Ising triangular tube, with J₁, J₂, J₃, J₄, J₅ and h

Each cell of an infinite triangular tube has spins a, b and c, each ±1. A prime marks a spin of the previous cell. The energy is the sum over cells of w = J₁(ab + bc + ac) + J₂(aa′ + bb′ + cc′) + J₃(ab′ + bc′ + ca′) + J₄(ba′ + cb′ + ac′) + J₅(aba′b′ + bcb′c′ + aca′c′) − h(a + b + c). Bound the least energy per cell, E₀, over all sequences, for (J₁, J₂, J₃, J₄, J₅, h) = (1, 1, 3, 1, 2, 1), (−7, 8, −5, 2, 5, 5) and (1, 1, 2, −1, −2, 2).

A sequence is a walk v → v′ on 8 states, the last cell, and w(x) is the cost of appending x. For any function u, u(v′) − u(v) telescopes, so E₀ ≥ min [w + u(v′) − u(v)] over all steps. Any cycle's mean cost is an upper bound, and the best u reaches the minimum mean cycle.

For (1, 1, 3, 1, 2, 1), no step is cheaper than appending ++− to +−−, so E₀ ≥ −1 + 1 − 9 + 1 − 2 − 1 = −11. Let fₖ(v) = min [w + fₖ₋₁(v′)], with f₀ = 0, be the least cost of k steps from v.

v | w(+++) | w(++−) | w(+−+) | w(+−−) | w(−++) | w(−+−) | w(−−+) | w(−−−) | f₁ | f₂ | f₃ | f₄
+++ | 21 | 1 | 1 | −7 | 1 | −7 | −7 | −3 | −7 | −18 | −27 | −38
++− | 3 | 3 | 3 | −1 | −5 | −9 | 7 | −1 | −9 | −20 | −29 | −40
+−+ | 3 | −5 | 3 | −9 | 3 | 7 | −1 | −1 | −9 | −20 | −29 | −40
+−− | −7 | −11 | −3 | 5 | 5 | −3 | 5 | 9 | −11 | −20 | −31 | −40
−++ | 3 | 3 | −5 | 7 | 3 | −1 | −9 | −1 | −9 | −20 | −29 | −40
−+− | −7 | −3 | 5 | 5 | −11 | 5 | −3 | 9 | −11 | −20 | −31 | −40
−−+ | −7 | 5 | −11 | −3 | −3 | 5 | 5 | 9 | −11 | −20 | −31 | −40
−−− | −9 | −9 | −9 | 3 | −9 | 3 | 3 | 27 | −9 | −18 | −29 | −38

Cutting the walk into free pieces of k steps gives E₀ ≥ min fₖ/k = −11, −10, −31/3, −10. Karp's algorithm finds the cycle (++− −+− −++ −−+ +−+ +−−), which gives E₀ ≤ −10, leaving gaps of 2.7%, 0, 0.90%, 0. Gaps are relative to the full range of the energy per cell, from the minimum to the maximum mean cycle, 37. Take u = min [fₖ + 10k] over k = 0 to 4. Then no excess Δ = w + u(v′) − u(v) + 10 is negative:

v | u | Δ(+++) | Δ(++−) | Δ(+−+) | Δ(+−−) | Δ(−++) | Δ(−+−) | Δ(−−+) | Δ(−−−)
+++ | 0 | 31 | 11 | 11 | 2 | 11 | 2 | 2 | 7
++− | 0 | 13 | 13 | 13 | 8 | 5 | 0 | 16 | 9
+−+ | 0 | 13 | 5 | 13 | 0 | 13 | 16 | 8 | 9
+−− | −1 | 4 | 0 | 8 | 15 | 16 | 7 | 15 | 20
−++ | 0 | 13 | 13 | 5 | 16 | 13 | 8 | 0 | 9
−+− | −1 | 4 | 8 | 16 | 15 | 0 | 15 | 7 | 20
−−+ | −1 | 4 | 16 | 0 | 7 | 8 | 15 | 15 | 20
−−− | 0 | 1 | 1 | 1 | 12 | 1 | 12 | 12 | 37

Δ vanishes along +−− → ++− → −+− → −++ → −−+ → +−+ → +−−, which repeats (++− −+− −++ −−+ +−+ +−−), so E₀ = J₂ + J₄ − J₁ − 3J₃ − J₅ = −10. No other cycle ties. A cheapest fault, …(++− −+− −++ −−+ +−+ +−−) ++− −++ −−+ +−+ +−− (++− −+− −++ −−+ +−+ +−−)…, pays 5 on ++− → −++. Now vary h ≥ 0 alone. As E₀ is concave, certificates at the crossings and limits (not shown) prove the whole table.

a ground state | E₀ | range
(++− −+− −++ −−+ +−+ +−−) | −10 | 0 ≤ h ≤ 4
(+++ +−−) | −6 − h | 4 ≤ h ≤ 10
(+++ ++−) | 4 − 2h | 10 ≤ h ≤ 20
(+++) | 24 − 3h | h ≥ 20

For (−7, 8, −5, 2, 5, 5), no step is cheaper than appending +++ to +−−, so E₀ ≥ −21 − 8 + 5 − 2 − 5 − 15 = −46.

v | w(+++) | w(++−) | w(+−+) | w(+−−) | w(−++) | w(−+−) | w(−−+) | w(−−−) | f₁ | f₂ | f₃ | f₄
+++ | −6 | 2 | 2 | 2 | 2 | 2 | 2 | −6 | −6 | −44 | −62 | −90
++− | −36 | 44 | −28 | 4 | 0 | 32 | 0 | −16 | −36 | −64 | −92 | −120
+−+ | −36 | 0 | 44 | 32 | −28 | 0 | 4 | −16 | −36 | −64 | −92 | −120
+−− | −46 | 22 | −6 | 54 | −10 | 10 | −18 | −6 | −46 | −64 | −90 | −108
−++ | −36 | −28 | 0 | 0 | 44 | 4 | 32 | −16 | −36 | −64 | −92 | −120
−+− | −46 | −6 | −10 | −18 | 22 | 54 | 10 | −6 | −46 | −64 | −90 | −108
−−+ | −46 | −10 | 22 | 10 | −6 | −18 | 54 | −6 | −46 | −64 | −90 | −108
−−− | −36 | −8 | −8 | 12 | −8 | 12 | 12 | 24 | −36 | −44 | −80 | −100

So E₀ ≥ min fₖ/k = −46, −32, −92/3, −30. Karp's algorithm finds the cycle (++− +−+ −++), which gives E₀ ≤ −28, leaving gaps of 22%, 4.9%, 3.3%, 2.4%. Gaps are relative to the full range, 82. Take u = min [fₖ + 28k] over k = 0 to 4. Then no excess Δ = w + u(v′) − u(v) + 28 is negative:

v | u | Δ(+++) | Δ(++−) | Δ(+−+) | Δ(+−−) | Δ(−++) | Δ(−+−) | Δ(−−+) | Δ(−−−)
+++ | 0 | 22 | 22 | 22 | 12 | 22 | 12 | 12 | 14
++− | −8 | 0 | 72 | 0 | 22 | 28 | 50 | 18 | 12
+−+ | −8 | 0 | 28 | 72 | 50 | 0 | 18 | 22 | 12
+−− | −18 | 0 | 60 | 32 | 82 | 28 | 38 | 10 | 32
−++ | −8 | 0 | 0 | 28 | 18 | 72 | 22 | 50 | 12
−+− | −18 | 0 | 32 | 28 | 10 | 60 | 82 | 38 | 32
−−+ | −18 | 0 | 28 | 60 | 38 | 32 | 10 | 82 | 32
−−− | −8 | 0 | 20 | 20 | 30 | 20 | 30 | 30 | 52

Δ vanishes along −++ → ++− → +−+ → −++, which repeats (++− +−+ −++), so E₀ = 3J₃ − J₁ − J₂ − J₄ − J₅ − h = −28. No other cycle ties. A cheapest fault, …(++− +−+ −++) +++ −++ (++− +−+ −++)…, pays 22 on +++ → −++. Now vary J₂ alone.

a ground state | E₀ | range
(+++) | 3J₂ − 30 | J₂ ≤ 5/2
(++− +−+ −++) | −20 − J₂ | 5/2 ≤ J₂ ≤ 23/2
(+++ −−−) | 3 − 3J₂ | J₂ ≥ 23/2

For (1, 1, 2, −1, −2, 2), no step is cheaper than appending +++ to −−−, so E₀ ≥ 3 − 3 − 6 + 3 − 6 − 6 = −15.

v | w(+++) | w(++−) | w(+−+) | w(+−−) | w(−++) | w(−+−) | w(−−+) | w(−−−) | f₁ | f₂ | f₃ | f₄
+++ | −3 | 1 | 1 | 1 | 1 | 1 | 1 | −3 | −3 | −18 | −21 | −36
++− | 1 | −7 | 5 | 9 | −7 | −3 | −7 | 9 | −7 | −18 | −25 | −36
+−+ | 1 | −7 | −7 | −3 | 5 | −7 | 9 | 9 | −7 | −18 | −25 | −36
+−− | −3 | −7 | 5 | −3 | −11 | −3 | 9 | 13 | −11 | −18 | −29 | −36
−++ | 1 | 5 | −7 | −7 | −7 | 9 | −3 | 9 | −7 | −18 | −25 | −36
−+− | −3 | 5 | −11 | 9 | −7 | −3 | −3 | 13 | −11 | −18 | −29 | −36
−−+ | −3 | −11 | −7 | −3 | 5 | 9 | −3 | 13 | −11 | −18 | −29 | −36
−−− | −15 | −3 | −3 | 5 | −3 | 5 | 5 | 9 | −15 | −18 | −33 | −36

So E₀ ≥ min fₖ/k = −15, −9, −11, −9. Karp's algorithm finds the cycle (+++ −−−), which gives E₀ ≤ −9, leaving gaps of 33%, 0, 11%, 0. Gaps are relative to the full range, 18. Take u = min [fₖ + 9k] over k = 0 to 4. Then no excess Δ = w + u(v′) − u(v) + 9 is negative:

v | u | Δ(+++) | Δ(++−) | Δ(+−+) | Δ(+−−) | Δ(−++) | Δ(−+−) | Δ(−−+) | Δ(−−−)
+++ | 0 | 6 | 10 | 10 | 8 | 10 | 8 | 8 | 0
++− | 0 | 10 | 2 | 14 | 16 | 2 | 4 | 0 | 12
+−+ | 0 | 10 | 2 | 2 | 4 | 14 | 0 | 16 | 12
+−− | −2 | 8 | 4 | 16 | 6 | 0 | 6 | 18 | 18
−++ | 0 | 10 | 14 | 2 | 0 | 2 | 16 | 4 | 12
−+− | −2 | 8 | 16 | 0 | 18 | 4 | 6 | 6 | 18
−−+ | −2 | 8 | 0 | 4 | 6 | 16 | 18 | 6 | 18
−−− | −6 | 0 | 12 | 12 | 18 | 12 | 18 | 18 | 18

Δ vanishes along −−− → +++ → −−−, which repeats (+++ −−−), so E₀ = 3J₁ − 3J₂ − 3J₃ − 3J₄ + 3J₅ = −9. The only other such cycles, (++− −−+), (+−+ −+−) and (+−− −++), share no state with it or each other, so there is no residual entropy. Now vary J₃ alone.

a ground state | E₀ | range
(+++) | 3J₃ − 9 | J₃ ≤ −1
(++− −−+) | J₃ − 11 | −1 ≤ J₃ ≤ 2
(+++ −−−) | −3 − 3J₃ | J₃ ≥ 2